A one-dimensional atom ABCD with contact forces

The real line holds one particle A of mass 1 and charge −1, one particle B of mass 4 and charge 1, one particle C of mass 1 and charge 1 and a fixed centre D of charge 6. H = Σpᵢ²/2mᵢ + Σgᵢⱼδ(xᵢ − xⱼ) over six pairs (ħ = 1), with the charges' products g(AB) = −1, g(AC) = −1, g(AD) = −6, g(BC) = 1, g(BD) = 6 and g(CD) = 6. Is ABCD stable, and where is the bottom E of its spectrum?

Decimal bounds are rounded outwards (lower ones down, upper ones up). Percentages come from the printed bounds.

A pair of reduced mass μ has the cusp exp(−κ|x|), with κ = −μg: κ(AB) = 1 × 4/5 = 4/5, κ(AC) = 1 × 1/2 = 1/2, κ(AD) = 6 × 1 = 6, κ(BC) = −1 × 4/5 = −4/5, κ(BD) = −6 × 4 = −24 and κ(CD) = −6 × 1 = −6. So AB is bound at −½ × 4/5 × 1 = −2/5, AC is bound at −½ × 1/2 × 1 = −1/4 and AD is bound at −½ × 6 × 6 = −18.

Share each particle's kinetic energy equally among its attractive pairs (three for A, one for B, one for C), which then have reduced masses μ(AB) = 12/7, μ(AC) = 3/4 and μ(AD) = 3. Dropping the BC, BD and CD repulsion leaves E ≥ −Σμg²/2 = −3093/56 ≥ −55.2322.

Barta: E is at least the least Hψ/ψ of any positive ψ. The product ψ of the six cusps cancels every δ, and decays in each gap at the rate a = Σκ of the pairs spanning it. With vᵢ = −∂ᵢ ln ψ/mᵢ, the twelve orderings up to reflection have
ordering | a | v | Hψ/ψ = −Σ½mv²
ABCD | 73/10, −183/10, −24 | −73/10, 32/5, 57/10, 0 | −12481/100
ABDC | 73/10, −183/10, −63/10 | −73/10, 32/5, 0, −63/10 | −12841/100
ACBD | 73/10, 0, −24 | −73/10, 73/10, 6, 0 | −12529/100
ACDB | 73/10, 0, −24 | −73/10, 73/10, 0, −6 | −12529/100
ADBC | 73/10, −287/10, −63/10 | −73/10, 0, −28/5, −63/10 | −10921/100
ADCB | 73/10, −287/10, −24 | −73/10, 0, −47/10, −6 | −10969/100
BACD | −24, −183/10, −24 | 6, −57/10, 57/10, 0 | −10449/100
BADC | −24, −183/10, −63/10 | 6, −57/10, 0, −63/10 | −10809/100
BCAD | −24, −287/10, −24 | 6, 47/10, −47/10, 0 | −9409/100
BDAC | −24, 0, −63/10 | 6, 0, 63/10, −63/10 | −11169/100
CABD | −63/10, 0, −24 | 63/10, −63/10, 6, 0 | −11169/100
CBAD | −63/10, −287/10, −24 | 63/10, 28/5, −47/10, 0 | −9361/100
The least value, in ABDC, proves E ≥ −12841/100 = −128.4100. The rate between AD and BC is −287/10, so ψ is not normalizable and is no trial state.

The v need not be a gradient. Squaring ∂ᵢ + mᵢvᵢ proves E ≥ −max Σ½mv² whenever the separation speeds of two neighbours, before and after their exchange, add up to at least −2g: 2 for AB, 2 for AC, 12 for AD, −2 for BC, −12 for BD and −12 for CD. The centre D keeps v = 0. The optimum rounds to this, with v reversed and negated in mirror images.
ordering | v | Σ½mv²
ABCD | −4.47, 0.47, 2.57, 0 | 13.7347
ABDC | −5.5, 1.38, 0, 0 | 18.9338
ACBD | −4.6, 3.28, 0.36, 0 | 16.2184
ACDB | −4.22, 4.14, 0, 0.01 | 17.4742
ADBC | −6.15, 0, 0, 0 | 18.91125
ADCB | −6.06, 0, −0.08, 0.02 | 18.3658
BACD | −0.54, −2.77, 4.88, 0 | 16.32685
BADC | −0.97, −5.85, 0, 0 | 18.99305
BCAD | −0.15, −0.67, −6, 0 | 18.26945
BDAC | 0, 0, 6.15, 0 | 18.91125
CABD | 0.01, −5.5, 1.38, 0 | 18.93385
CBAD | −0.01, −0.97, −5.85, 0 | 18.9931
In ADBC, for instance, AD has 6.15 + 5.85 = 12 with DABC, DB has 0 − 1.38 = −1.38 with ABDC and BC has 0 + 0.1 = 0.1 with ADCB. Hence E ≥ −18.9931.

For an upper bound, let the rate in a gap depend freely on the two groups that it separates: a = 6 for A–BCD, 0.01 for B–ACD, 0.01 for C–ABD, 6 for D–ABC, 6 for AB–CD, 6 for AC–BD and 0.01 for AD–BC.
ordering | probability, rounded to sum to 1 | v | Σ½mv² | contacts Σga
ABCD | under 0.0001 | −6, 0, 0, 0 | 18.00 | −6 + 6 + 36 = 36
ABDC | 0.0002 | −6, 0, 0, 0.01 | 18.00 | −6 + 36 + 0.06 = 30.06
ACBD | under 0.0001 | −6, 0, 0, 0 | 18.00 | −6 + 6 + 36 = 36
ACDB | 0.0002 | −6, 0, 0, 0.0025 | 18.00 | −6 + 36 + 0.06 = 30.06
ADBC | 0.1665 | −6, 0, 0, 0.01 | 18.00 | −36 + 0.06 + 0.01 = −35.93
ADCB | 0.1665 | −6, 0, 0, 0.0025 | 18.00 | −36 + 0.06 + 0.01 = −35.93
BACD | 0.0003 | −0.0025, −5.99, 0, 0 | 17.94 | −0.01 − 6 + 36 = 29.99
BADC | 0.1665 | −0.0025, −5.99, 0, 0.01 | 17.94 | −0.01 − 36 + 0.06 = −35.95
BCAD | 0.1665 | −0.0025, 0, −5.99, 0 | 17.94 | 0.01 − 0.01 − 36 = −36
BDAC | 0.1665 | −0.0025, 0, 5.99, 0.01 | 17.94 | 0.06 − 36 − 0.01 = −35.95
CABD | 0.0003 | −0.01, −5.99, 0, 0 | 17.94 | −0.01 − 6 + 36 = 29.99
CBAD | 0.1665 | −0.01, 0, −5.99, 0 | 17.94 | 0.01 − 0.01 − 36 = −36
The unrounded entries give E ≤ −17.9266, and sums of 3, 8 and 24 such functions give −17.9769, −17.9843 and −17.9969 (1.1 s).

Against E ≤ −18, the energy of separated fragments, relative gaps are 207% for shared kinetic energy, 613% for Barta and 5.2% for the unrounded v, whose bound is −18.9410 (30 ms). Dropping the BC repulsion costs less than 0.002. Dropping the BD repulsion lowers that to −19.578. Dropping the CD repulsion lowers that to −19.110.

The same bound on the fragments gives thresholds of at least −18.9410 for C + ABD, at least −18.0001 for B + ACD, −18 for AD + BC, at least −0.6348 for D + ABC, −2/5 for AB + CD, −1/4 for AC + BD and 0 for A + BCD. The upper bound is not below the value for C + ABD, so stability is left open.